Hydrogen in a hard sphere with a tetrahedral field

In atomic units and without spin, H = ½p² − 1/r + 0.7(x²z − y²z) in the continuum ball r < 2, with ψ = 0 at its wall. Enclose E, the lowest level with L_z ≡ 0 mod 2 and even parity in y. Levels are counted within that sector.

Bounds are rounded outwards (lower ones and floors down, upper ones up). Gaps come from the printed numbers.

Split off U = 0.7(x²z − y²z), which is at least −2.156 in the ball. The rest separates, and local energies bound its first levels:
level | orbital (m) | at least | with U = −2.156
1 | 1s | −0.126 | −2.282
2 | 2p (0) | 1.576 | −0.580
3 | 3d (0) | 3.327 | 1.171
4 | 3d (2) | 3.327 | 1.171
5 | 2s | 3.327 | 1.171
6 | 4f (0) | 5.342 | 3.186

Try f = (2 − r)Y(0, 0), where Y(ℓ, m) are normalized spherical harmonics with Condon–Shortley signs, taken real and going as cos mφ.
  (x²z − y²z)Y(0, 0) = r³[(2√105/105)Y(3, 2)], and ⟨r³⟩ = 10/7.
With ⟨½p²⟩ = 5/4 and ⟨1/r⟩ = 5/4, E ≤ 1.25 − 1.25 ≤ 0.000, and the variance is 0.6974. Temple's bound E ≥ ⟨H⟩ − variance/(ρ − ⟨H⟩) needs a floor ρ under level 2 but above ⟨H⟩, and −0.580 is too low.

To raise it, replace U by sU − 2.156(1 − s), so that every level rises with s. A floor ρ for one level then stays valid at larger s. There, each negative root of (H − ρ)v = μ(H − ρ)²v in a basis gives a floor ρ + 1/μ for one of the levels below (Lehmann). With 308 polynomials, and each s chosen beforehand from their Ritz values:
s | floor used | new floors, from level 1 | seconds, given the matrices
0.9 | 3.186 for level 6 | −0.347, 1.336, 3.071, 3.090, 3.104 | 0.03
1 | 3.071 for level 3 | −0.133, 1.546 | 0.03
With ρ = 1.546 as the floor for level 2, the single function f gives about 0.0000 − 0.6974/1.546, so E ≥ −0.46. Four orthogonal functions, each normalized, do better:
function | row of H | row of H² | coefficient
(2 − r)Y(0, 0) | 0, 0.6614, 0.2691, 0 | 0.6974, 3.4030, 1.9424, 1.0327 | 100
(2 − r)(r − 1)Y(0, 0) | 0.6614, 3.5000, 0.3560, 0.1710 | 3.4030, 20.2809, 4.6942, 5.5111 | −16
r³(2 − r)Y(3, 2) | 0.2691, 0.3560, 6.1875, 2.9924 | 1.9424, 4.6942, 63.0046, 128.0195 | −4
r³(2 − r)(r − 3/2)Y(3, 2) | 0, 0.1710, 2.9924, 15.9792 | 1.0327, 5.5111, 128.0195, 513.7829 | 1
That mixture has ⟨H⟩ ≈ −1304.624/10273 ≈ −0.1270, ⟨H²⟩ ≈ 851.1333/10273 ≈ 0.0829 and variance 0.0668, so −0.167 ≤ E ≤ −0.127.

Lehmann's lower bound is Temple's for the best mixture. Here it and Ritz's upper bound use polynomials in r, x, y and z that vanish at the wall, and Δ ≈ 1.68 is the distance to level 2.
degree | functions | Lehmann from 1.546 | Ritz | gap/Δ | seconds, given the matrices
1 | 1 | −0.46 | 0.01 | 0.28 | 0.003
2 | 3 | −0.186 | −0.120 | 0.039 | 0.004
3 | 7 | −0.150 | −0.124 | 0.015 | 0.003
4 | 13 | −0.142 | −0.131 | 0.0065 | 0.004
5 | 22 | −0.13283 | −0.13264 | 1.1e-4 | 0.004
7 | 50 | −0.132709 | −0.132663 | 2.7e-5 | 0.005
9 | 95 | −0.13266565 | −0.13266547 | 1.1e-7 | 0.008
The first floor, −0.580, is below E itself.

The best function has ⟨x²z − y²z⟩ ≈ −0.0221 (f has 0), and its largest weights are 0.99859 on Y(0, 0), 0.00140 on Y(3, 2), 1.7e-6 on Y(4, 0), 1.2e-6 on Y(4, 4) and 7.0e-7 on Y(6, 4) (uncertified).

Scaling the applied field:
factor | steps in s | level 2's floor before | after | lower | upper
0.1 | 1 | 1.360 | 1.575 | −0.12508 | −0.12507
0.3 | 1 | 0.929 | 1.573 | −0.12569 | −0.12568
0.7 | 1 | 0.066 | 1.561 | −0.12874 | −0.12873
1 | 2 | −0.580 | 1.546 | −0.13267 | −0.13266
1.3 | 2 | −1.227 | 1.525 | −0.13804 | −0.13803